Error bounds on the number of promoted electrons in the triaminocyclopropenyl cation

The triaminocyclopropenyl cation, C₃H₆N₃⁺, is the planar ring C(NH₂)–C(NH₂)–C(NH₂), numbered 1 to 3 in that order, with N4 on C1, N5 on C2 and N6 on C3. The ring atoms lie on a circle in the yz plane, with z pointing from its centre to C1 and numbers increasing from +z towards +y, and outside bonds are radial (120° angles within substituents). Its bonds, and their symmetric copies, are C1–C2 = 1.39, C1–N4 = 1.33 and N–H = 1.01 Å. Ĥ is the Coulomb Hamiltonian of 8 π electrons (36 more are frozen) in 6 orbitals: π₁² π₂² π₃² π₄² of Hartree–Fock (RHF) in cc-pVDZ, and the 2 virtual π combinations closest to the STO-3G space. Its rounded integrals define a finite-basis problem, not the continuum one. Energies are in mEh, with totals counted from E(RHF) = −280.214 Eh. The Fock levels are π₁ −786, π₂ −662, π₃ −662, π₄ −499, π₅ 117 and π₆ 117. Percentages are uncertified weights of vectors in excitations i → a of the RHF determinant (only the largest are listed).

ψ is the lowest of 57 ¹A₁ states (in C₂v), and A is the number of promoted electrons, the total occupation of the orbitals that RHF leaves empty. Operators are projected on these states. Atomic orbitals are the valence STO-3G functions, projected on the active orbitals and Löwdin-orthogonalized. Enclose ⟨A⟩ in ψ from the means E, a and standard deviations σ, Δ of Ĥ, A in trial states φ: the normalized Møller–Plesset wavefunctions through a given order. A sharp floor under the second level may be used. Bounds are rounded outwards. Widths are taken from the printed bounds; other table entries, intermediate steps and diagnostics use unrounded values.

As an exception, ratios quoted in the text come from the printed numbers. Bounds on sin θ are rounded up, and the worst-case cos θ down.

The one-electron matrix of A has the rounded eigenvalues 0 (×4), 1 (×2). Filling the unrounded ones from either end with 4 pairs gives A₋ = 0 ≤ A ≤ A₊ = 4. The determinant is an eigenstate of A, with Δ = 0, and its σ² = 171² is 12% π₄² → π₅², 12% π₄² → π₆² and 12% π₁² → π₅². The second ¹A₁ level (86% π₄ → π₆), rounded down, is β = 336. A verified Cholesky factorization of Ĥ − β plus a rank-one term proves that only ψ lies below it (this step needs the whole matrix, and is not timed below).

Write ψ = φ cos θ + χ sin θ, with χ ⊥ φ. Any admixture of levels above β adds to the spread of φ's energy, so (Temple, Eckart) tan θ ≤ σ/(β − E), which for order 1 is 52.19/(336 + 23.9): at worst, sin θ = 0.1436 and cos θ = 0.9896. If B ⪰ 0 has mean b in φ, Cauchy–Schwarz gives ⟨B⟩ ≥ ⟨ψ|B|φ⟩²/b ≥ (b cos θ − Δ sin θ)²/b for a positive bracket (Weinhold). Here a = 0.026 and Δ = 0.2248. For B = A the bracket is 0.026×0.9896 − 0.2248×0.1436 = −0.007, which adds nothing to A₋. For B = 4 − A the bracket is 3.974×0.9896 − 0.2248×0.1436 = 3.900, so ⟨A⟩ ≤ 4 − 3.900²/3.974 ≈ 0.18.

The same steps for each trial state, with the milliseconds taken to find it, give:
φ | dimension | ms | E | σ | a | Δ | sin θ ≤ | lower | upper
RHF | 1 | <0.1 | 0.0 | 171 | 0.000 | 0 | 0.454 | A₋ | 0.83
order 1 | 25 | 0.1 | −23.9 | 52.2 | 0.026 | 0.225 | 0.144 | A₋ | 0.18
order 2 | 57 | 0.6 | −26.3 | 19.4 | 0.041 | 0.283 | 0.0535 | 0.016 | 0.083
order 3 | 57 | 0.7 | −26.6 | 8.17 | 0.047 | 0.304 | 0.0226 | 0.034 | 0.063
order 4 | 57 | 0.8 | −26.7 | 3.62 | 0.049 | 0.311 | 0.00998 | 0.043 | 0.056
order 6 | 57 | 0.9 | −26.7 | 0.707 | 0.0504 | 0.315 | 0.00195 | 0.0492 | 0.0517
order 8 | 57 | 1 | −26.7 | 0.131 | 0.05060 | 0.315 | 0.000362 | 0.05037 | 0.05083

Every other configuration has A ≥ 1, so the RHF determinant has a weight of at least 0.94917 in ψ. The width at order 8 is 0.91% of 0.0506, the distance from RHF's 0 to the uncertified true 0.0506.

Diagonalization (uncertified) gives E₀ = −26.70 and ⟨A⟩ = 0.050632, and locates the slack. For some of the trial states, the table compares the bound on sin θ that an exact E₀ would allow with the true value, and then shows what the error χ is made of and how much it changes ⟨A⟩:
φ | E − E₀ | Eckart's √((E − E₀)/(β − E₀)) | true sin θ | χ | cosine of χ and (A − a)φ | linear term, sin 2θ ⟨χ, Aφ⟩ | ⟨A⟩ − a
order 1 | 2.8 | 0.088 | 0.056 | 71% doubles | 0.77 | 0.019 | 0.025
order 2 | 0.39 | 0.033 | 0.021 | 60% doubles | 0.74 | 0.0088 | 0.0097
order 3 | 0.066 | 0.014 | 0.0086 | 51% doubles | 0.64 | 0.0033 | 0.0035
order 4 | 0.012 | 0.0059 | 0.0037 | 47% doubles | 0.54 | 0.0013 | 0.0013
order 6 | 0.00047 | 0.0012 | 0.00071 | 48% doubles | 0.42 | 0.00019 | 0.00019

At order 2, the bound on sin θ is 2.5 times the truth: it allows for an error only 363 above E₀, while the root-mean-square excitation is 919.

With order 8's sin θ ≤ 0.000362, other observables are bounded too:
observable | range | RHF | a | Δ | lower | upper
spatial extent, Σr² over the 8 active electrons, about the centre of nuclear charge (in a₀²) | [67.7, 123.9] | 115.304 | 114.739 | 9.30 | 114.732 | 114.746
π population of N6, the number of electrons in its atomic orbital, averaged over its C₂v images | [0, 2] | 1.7813 | 1.76710 | 0.299 | 1.76688 | 1.76733